Bose–Hubbard model on the Kekulé honeycomb lattice at filling 3/2

Each site of the infinite Kekulé honeycomb lattice (disjoint hexagons, joined by link bonds) holds any number of bosons, n = b†b. A site has 2 hexagon bonds and 1 link bond.
H = −Σ_hexagon K_ij − ½ Σ_link K_ij + Σ u_i, with K_ij = b_i†b_j + h.c. and u = (3/2)n(n − 1).
Bound e, the lowest energy per site at mean density ⟨n⟩ = 3/2.

Bounds and percentage ranges are rounded outwards (lower ends down, upper ends up). Gaps and other percentages come from the printed numbers.

Anderson's bound writes H as a sum of overlapping cluster Hamiltonians h, each at least its lowest level. A chemical potential handles the density: replacing u by v = u − 0.3n shifts e by −0.45. Each h conserves N = Σ n, so small N can be diagonalized (levels at or near the minimum are rounded down, to certified floors). For the tail of large N, h is bounded by a sum of one-site floors, since ±K_ij ≤ n_i + n_j.
A hexagon bond has h = −K₁₂ + 0.4(v₁ + v₂). On |2, 1⟩, |3, 0⟩ (symmetrized) it is [−1.16, −√3; −√3, 3.24]. For N = 0…4 the lowest levels are 0, −1.12, −1.728, −1.7601, −1.214. For whole n the floor is 0.6n² − 1.72n ≥ n − 3.04 on each end, so h ≥ N − 6.08, which is at least −1.08 from N = 5 on.
A link bond has 1/2 times the h of a hexagon bond.
So e ≥ 0.45 − 1.7601 + 1/2 × (−0.8801) ≥ −1.751.

For the star of bonds around a site, let h be 0.62u − 0.86n at the centre, plus the mean of 0.34u − 0.19n − K over its 2 hexagon neighbours, plus 0.04u + 0.08n − 0.25K for its link neighbour. For N = 0…9 the lowest levels are 0, −1.315, −2.013, −2.47, −2.74, −2.874, −2.9038, −2.841, −2.691, −2.456, and none is below −2.138 from there to N = 12. For whole n the floor is 0.93n² − 3.04n ≥ 0.6n − 3.56 on the centre, 0.255n² − 0.85n ≥ 0.6n − 2.055 on each of 2 tips and 0.06n² − 0.23n ≥ 0.6n − 2.87 on one tip, so h ≥ 0.6N − 10.54, which is at least −2.74 from N = 13 on. The stars add up to H with u replaced by u − 0.97n, so e ≥ 1.455 − 2.9038 ≥ −1.449.

Trial states bound e from above. The best Gutzwiller product of one-site states that was found has probabilities P(0), P(1), … ≈ 0.091, 0.433, 0.371, 0.095, 0.010, <0.001, … with |⟨b⟩| = 1.16. From its unrounded amplitudes, on-site energy 2.1524 and hopping −3.3372 give e ≤ −1.184. Products of clusters of 2 sites, holding 1/2 of the hexagon bonds, give −1.219. Those of 4 sites, holding 2/3 of the hexagon bonds and 1/6 of the link bonds, give −1.237.

In the table, a cluster's bonds first have equal weights within a class, each with its share of its ends. Then each u, n and bond gets its own weight. The chemical potential is optimized for every entry. Sectors up to the listed N are certified one by one, on symmetric states, which hold the lowest level by Perron–Frobenius. A double star is a bond and every bond that touches it. Gaps from the reweighted bounds to −1.237 are relative to T = 3.35, the size of the hopping energy in the cluster product.
clusters | sites | N ≤ | states in the largest sector | e ≥ (equal) | e ≥ (reweighted) | gap | seconds
bonds | 2, 2 | 24 | 13 | −1.751 | −1.751 | 15% | 0.2
stars | 4 | 13 | 308 | −1.458 | −1.449 | 6.3% | 0.7
double stars | 6, 6 | 18 | 16852 | −1.405 | −1.382 | 4.3% | 11
hexagons | 6, 6 | 15 | 2586 | −1.409 | −1.407 | 5.1% | 1

Once averaged over the lattice's symmetries, a state has the same ⟨n⟩, ⟨u⟩ and ⟨K⟩ throughout each class, and reweighting exploits that. The optimum of the equally weighted double stars has these uncertified averages (leaving out a cluster whose bonds' best weights are nearly 0, where any missing share lies):
part | averages | its best share of the class's u or K
α: 2 sites of degree 3 | ⟨n⟩ = 1.50, ⟨u⟩ = 2.07 | 0.76
β: 2 sites of degree 1 | ⟨n⟩ = 1.51, ⟨u⟩ = 2.00 | 0.16
γ: 2 sites of degree 1 | ⟨n⟩ = 1.49, ⟨u⟩ = 1.91 | 0.07
1 hexagon bond α–α | ⟨K⟩ = 2.68 | 0.49
2 hexagon bonds α–β | ⟨K⟩ = 2.78 | 0.51
2 link bonds α–γ | ⟨K⟩ = 2.70 | 0.99
After reweighting, ⟨u⟩ = 2.03 on sites, ⟨K⟩ = 2.75 on hexagon bonds and ⟨K⟩ = 2.68 on link bonds. Leaving the weights of n, of u or of the bonds unoptimized gives −1.390, −1.399 or −1.399. With all weights free, also making equivalent sites agree on every P(n) up to n = 5 adds nothing visible. Thus −1.382 ≤ e ≤ −1.237, and the Gutzwiller bound is too high by 1.5% to 6.0% of T.

With the hopping scaled by s, using reweighted hexagons:
s | e ≥ | Gutzwiller e ≤ | its largest |⟨b⟩|
1/4 | 0.949 | 1.051 | 0.96
1/2 | 0.232 | 0.393 | 1.07
3/4 | −0.567 | −0.368 | 1.13
5/4 | −2.273 | −2.032 | 1.17
3/2 | −3.155 | −2.899 | 1.18
2 | −4.949 | −4.672 | 1.20
As e is concave in s, the true hopping energy at s = 1 is at least (−4.949 + 1.237)/1 = −3.712 and at most (−1.237 − 0.232)/0.5 = −2.938.